¹⁰⁸Sn in the d5/2–g7/2–s1/2–d3/2–h11/2 shell model with a Gaussian force

¹⁰⁸Sn is modelled as eight neutrons outside an inert ¹⁰⁰Sn core, in the finite basis of the orbits 1d5/2, 0g7/2, 2s1/2, 1d3/2 and 0h11/2 at ε = 0, 0.2, 2.4, 2.6 and 3 MeV. They interact only through the force v exp(−r₁₂²/b²), for oscillator orbitals of length b, with v = −30 MeV in spin singlets and 6 MeV in triplets. Bound the ground-state energy E, the lowest of 646,430 levels.

Bounds are rounded outwards (lower ones down, upper ones up). Gaps come from the printed numbers, and each set of other percentages is rounded to sum to 100%, counting any unlisted rest.

Some diagonal elements of the interaction V, in MeV:
d5/2–d5/2, J = 0, 2, 4: −1.39, −0.44, −0.17
d5/2–g7/2, J = 1…6: 0.31, 0.12, 0.06, −0.11, −0.04, −0.64
d5/2–s1/2, J = 2, 3: −0.89, 0.18
g7/2–g7/2, J = 0, 2, 4, 6: −1.10, −0.49, −0.20, −0.05
g7/2–s1/2, J = 3, 4: 0.16, −0.35
s1/2–s1/2, J = 0: −1.53
Between J = 0 pairs in d5/2, g7/2, s1/2, d3/2, h11/2, V ≈ [−1.39, −0.51, −0.60, −1.33, −0.54; −0.51, −1.10, −0.21, −0.35, −1.45; −0.60, −0.21, −1.53, −0.49, −0.26; −1.33, −0.35, −0.49, −0.85, −0.51; −0.54, −1.45, −0.26, −0.51, −1.27].

Average over all determinants of (d5/2)⁶ (g7/2)². Pair counts times means of the unrounded V are 15·(−0.34012) for d5/2–d5/2, 12·(−0.16130) for d5/2–g7/2 and 1·(−0.21278) for g7/2–g7/2. With Σε = 0.4, this centroid gives E ≤ −6.85.

H is the sum over 28 pairs of V + (ε₁ + ε₂)/7, whose lowest eigenvalues are at least −3.408 (J = 0⁺), −2.079 (J = 2⁺), −1.401 (J = 0⁺) and −1.350 (J = 4⁺). So E ≥ 28·(−3.408) ≥ −95.43. By Yang's bound one pair state holds at most 8·26/(2·32) = 13/4 pairs, so filling the multiplets gives E ≥ (13/4)·(−3.408) + (65/4)·(−2.079) + (13/4)·(−1.401) + (21/4)·(−1.350) ≥ −56.51.

Minimizing ⟨H⟩ over two-body density matrices that obey necessary conditions gives a lower bound. Coupled to good angular momentum, the matrix has 160 entries. D, Q and G require ⟨O†O⟩ ≥ 0 for O = aa, a†a† and a†a, and T1 and T2 require ⟨O†O + OO†⟩ ≥ 0 for a†a†a† and a†a†a, in blocks labelled by the rank and parity of O. Where a row's optimum clearly violates a block not yet imposed, one is named.
conditions | blocks, largest size | E ≥ | gap | violated eigenvalue | time
D | 17, 9 | −95.41 | 2467% | G(1⁺): −2.8 | 60 ms
DQ | 34, 9 | −95.41 | 2467% | G(1⁺): −2.8 | 0.1 s
DG | 37, 14 | −10.78 | 14% | Q(0⁺): −0.026 | 0.2 s
DQG | 54, 14 | −10.78 | 14% | T2(3/2⁺): −0.12 | 0.3 s
+T1 | 81, 37 | −10.78 | 14% | T2(3/2⁺): −0.076 | 2 s
+T2 | 112, 118 | −10.45 | 4.3% | – | 20 s
From above, Hartree–Fock (0.2 s) gives −7.26, seniority 0 (49 states, 60 ms) gives −10.23 and diagonalization in the better parity sector (323,682 states, 38 s) gives −10.30. So −10.45 ≤ E ≤ −10.30 MeV, with the lower bound from the +T2 row, whose own certificate isn't printed. Gaps to that upper bound are shares of 3.45 MeV, the trial state's gain below the centroid.

In the trial state, the DQG certificate's squares make up its gap of 0.48 MeV (D 61%, G 39%, Q under 1%). Of its 20 G blocks, these matter most. Listed, from unrounded values, are the lowest eigenvalue at the DQ optimum, the MeV lost if the block is dropped, its squares' value in the trial state, and the main transitions in its leading square.
block | eigenvalue | loss | value | transitions
(1⁺) | −2.75 | 17 | 0.04 | 46% h11/2→h11/2, 19% d3/2→d5/2, 14% d5/2→d5/2
(3⁺) | −2.75 | 1.9 | 0.02 | 41% h11/2→h11/2, 23% s1/2→d5/2, 21% d5/2→d5/2
(2⁻) | −1.00 | 0.52 | 0.01 | 92% h11/2→g7/2, 8% g7/2→h11/2
(2⁺) | −2.39 | 0.31 | 0.05 | 39% d3/2→d5/2, 20% s1/2→d5/2, 10% d3/2→g7/2
(5⁺) | −2.75 | 0.12 | 0.01 | 94% h11/2→h11/2
(3⁻) | −1.38 | 0.12 | 0.01 | 53% h11/2→d5/2, 42% h11/2→g7/2
(4⁻) | −1.38 | 0.10 | 0.01 | 39% h11/2→g7/2, 34% h11/2→d3/2, 14% h11/2→d5/2
(4⁺) | −2.28 | 0.066 | 0.02 | 42% d3/2→d5/2, 18% s1/2→g7/2, 16% g7/2→d5/2

The orbits' occupations (uncertified), and the number of pairs in the fullest J = 0 state, with I the total spin:
optimum | d5/2 | g7/2 | s1/2 | d3/2 | h11/2 | pairs | ⟨I²⟩
DQ | 2.75 | 1.81 | 0.69 | 1.27 | 1.48 | 28.00 | −664.3
DQG | 4.22 | 2.94 | 0.16 | 0.36 | 0.31 | 2.27 | 0.03
+T1 | 4.24 | 2.92 | 0.17 | 0.36 | 0.32 | 2.26 | 0.03
+T2 | 4.17 | 3.03 | 0.14 | 0.34 | 0.32 | 2.35 | 0.7
Hartree–Fock | 5.97 | 2.01 | 0.01 | 0.01 | 0 | 0.99 | 7.3
seniority 0 | 4.08 | 3.07 | 0.15 | 0.37 | 0.33 | 2.47 | 0
diagonalization | 4.14 | 3.05 | 0.15 | 0.35 | 0.32 | 2.42 | 0

With ⟨H⟩ ≤ −10.3 added, the last rung proves that the lowest state has, on average, 3.37 to 4.94 nucleons in d5/2, 2.29 to 3.84 in g7/2, 0.01 to 0.39 in s1/2, 0.12 to 0.66 in d3/2 and 0.12 to 0.59 in h11/2. So d5/2 holds at least 1.06 fewer than the 6 of simple filling.